Casimir bounds for Cu₇ as a vertex-sharing double cubane

All 7 sites are Cu²⁺ (s = 1/2). H = Σ J Sᵢ·Sⱼ over 12 bonds (model values, cm⁻¹):
J = 60 on 5–6, 5–7, 6–7
J = −20 on 1–2, 1–3, 2–3, 3–4, 4–5, 4–6
J = 10 on 1–4, 2–4, 4–7
Bound E₀, the lowest of its 128 energies, by splitting H into solvable pieces.

Bounds are rounded outwards (lower ones down, upper ones up). Gaps, the slack and its shares come from the printed numbers.

If H is a sum of pieces, E₀ is at least the sum of their lowest eigenvalues. S(A) sums the spins on the sites A, so S(A)² = Σ s(s+1) + 2Σ Sᵢ·Sⱼ. Two such spins of sizes a and b, coupled to c (written a ⊗ b → c), have S(A)·S(B) = [c(c+1) − a(a+1) − b(b+1)]/2. Images are under the 4 symmetries generated by (1 2) and (5 6).

Minimizing each bond, E₀ ≥ −6×20×(1/2)×(1/2) − 3×10×(1/2)×(1/2 + 1) − 3×60×(1/2)×(1/2 + 1) = −187.5. That would need S₄·S(1,2,7) = −3×0.75 = −2.25, below its minimum −1.25.

A star is a site with some of its neighbours. A linear program shares the couplings among stars:
  10 S₄·S(1,2,7) ≥ −10×(1/2)×(3/2 + 1) = −12.5
  30 S₅·S(6,7) ≥ −30×(1/2)×(1 + 1) = −30; likewise S₆·S(5,7)
  30 S₇·S(5,6) ≥ −30×(1/2)×(1 + 1) = −30
  −20 S₁·S₂ ≥ −20×(1/2)×(1/2) = −5
  −20 S₁·S₃ ≥ −20×(1/2)×(1/2) = −5; likewise S₂·S₃
  −20 S₃·S₄ ≥ −20×(1/2)×(1/2) = −5
  −20 S₄·S₅ ≥ −20×(1/2)×(1/2) = −5; likewise S₄·S₆
Pairs in several pieces get their full J: 2×30 = 60 on 5–6, 5–7 (and pairs equivalent by symmetry). So E₀ ≥ −12.5 − 2×30 − 30 − 5 − 2×5 − 5 − 2×5 = −132.5. No weights do better: ⟨Sᵢ·Sⱼ⟩ = 0.25 on 1–2, 1–3, 2–3, 3–4, 4–5, 4–6; −0.5 on 1–4, 2–4, 5–6, 5–7, 6–7; −0.25 on 4–7 obeys all such inequalities at this energy. But it makes S(5,6,7)² = 2.25 + 2×(−3×0.5) = −0.75, below its minimum 0.75.

Adding triangles and tetrahedra:
  10 S₄·S(1,2,7) ≥ −10×(1/2)×(3/2 + 1) = −12.5
  30 S(5,6,7)² ≥ 30×(1/2)×(3/2) = 22.5
  −20 S₁·S₂ ≥ −20×(1/2)×(1/2) = −5
  −20 S₁·S₃ ≥ −20×(1/2)×(1/2) = −5; likewise S₂·S₃
  −20 S₃·S₄ ≥ −20×(1/2)×(1/2) = −5
  −20 S₄·S₅ ≥ −20×(1/2)×(1/2) = −5; likewise S₄·S₆
Subtract the squares' s(s+1) terms, 90×0.75 = 67.5. So E₀ ≥ −12.5 + 22.5 − 5 − 2×5 − 5 − 2×5 − 67.5 = −87.5. Bicliques such as S(1,2)·S(3,4) gain nothing.

S(A)², S(B)² and S(A)·S(B) commute, so mixed pieces are solvable too, bonded or not:
  −20 S₃·S(1,2,4) + 5 S(1,2,4)² is least at 1/2 ⊗ 1/2 → 1: −20×0.25 + 5×0.75 = −1.25
  10 S₇·S(4,5,6) ≥ −10×(1/2)×(3/2 + 1) = −12.5
  −20 S₄·S(5,6) + 5 S(5,6)² is least at 1/2 ⊗ 1 → 3/2: −20×0.5 + 5×2 = 0
  25 S(5,6,7)² ≥ 25×(1/2)×(3/2) = 18.75
  −30 S₁·S₂ ≥ −30×(1/2)×(1/2) = −7.5
Pairs in several pieces get their full J: 10 − 30 = −20 on 1–2; 50 + 10 = 60 on 5–6, 5–7. Subtract the squares' s(s+1) terms, 100×0.75 = 75. So E₀ ≥ −1.25 − 12.5 + 18.75 − 7.5 − 75 = −77.5.

Any state's mean energy bounds E₀ from above. A collinear state with 4, 5, 6 down frustrates 3–4, 5–6 and gives −2×15 − 5×5 − 3×2.5 + 5 + 15 = −42.5. In a coupled state Sᵢ acts as gᵢS(A) (projection theorem), with g = 1 at first. Joining A to B adds the energy K times the product S(A)·S(B), where K = Σ J gᵢgⱼ over the bonds between them:
  Align S(1,2) to 1: g = 1/2, inner bonds −20×0.25 = −5.
  Align S(5,6) to 1: g = 1/2, inner bonds 60×0.25 = 15.
  S(1,2) with S₄, 1 ⊗ 1/2 → 1/2: product (0.75 − 2 − 0.75)/2 = −1, K = 2×10×(1/2) = 10, energy −10; g scales by (2 − 1)/0.75 = 4/3 and −1/3.
  S(1,2,4) with S₃, 1/2 ⊗ 1/2 → 1: product (2 − 0.75 − 0.75)/2 = 0.25, K = −2×20×(2/3) − 20×(−1/3) = −20, energy −5; g scales by 1/2 and 1/2.
  S(5,6) with S₇, 1 ⊗ 1/2 → 1/2: product (0.75 − 2 − 0.75)/2 = −1, K = 2×60×(1/2) = 60, energy −60; g scales by (2 − 1)/0.75 = 4/3 and −1/3.
  S(1,2,3,4) with S(5,6,7), 1 ⊗ 1/2 → 1/2: product (0.75 − 2 − 0.75)/2 = −1, K = −2×20×(−1/6)×(2/3) + 10×(−1/3)×(−1/6) = 5, energy −5.
So E₀ ≤ −3×5 + 15 − 10 − 60 = −70, with S = 1/2.

method | certified E₀ | relative gap to −72.813
12 bonds | ≥ −187.500 | 158%
+ 81 stars | ≥ −132.500 | 82%
+ 10 triangles and tetrahedra | ≥ −87.500 | 20%
+ 6 bicliques | ≥ −87.500 | 20%
5 pieces as above | ≥ −77.500 | 6.4%
SDP, ⟨O†O⟩ ≥ 0 for O linear in the spins (12 moments, <0.1 s) | ≥ −141.251 | 94%
SDP, O quadratic (53 moments, <0.1 s) | ≥ −73.480 | 0.92%
collinear | ≤ −42.500 | 42%
coupled | ≤ −70.000 | 3.9%
diagonalization (blocks ≤ 14, <0.1 s) | −72.814 to −72.813 | 0

Uncertified ⟨Sᵢ·Sⱼ⟩, averaged over images, in the ground state (coupled state in brackets): 0.250 (0.250) on 1–2, 0.195 (0.167) on 1–3, −0.484 (−0.500) on 1–4, −0.161 (−0.083) on 3–4, 0.198 (0.111) on 4–5, −0.190 (−0.056) on 4–7, 0.250 (0.250) on 5–6, −0.490 (−0.500) on 5–7. The last split's slack, −72.813 + 77.5 = 4.687, divides among its pieces by how far their means in that state (from unrounded correlations) exceed their minima:
piece | mean | minimum | share with images
−20 S₄·S(5,6) + 5 S(5,6)² | 2.07 | 0 | 44%
25 S(5,6,7)² | 19.8 | 18.75 | 22%
10 S₇·S(4,5,6) | −11.69 | −12.5 | 17%
−20 S₃·S(1,2,4) + 5 S(1,2,4)² | −0.49 | −1.25 | 16%
−30 S₁·S₂ | −7.5 | −7.5 | 0%
Rounding makes the shares total 99%.

Diagonalization finds S = 1/2 for the ground state. It puts other total spins, led by 3/2, above −72.622, so at least 0.191 cm⁻¹ higher.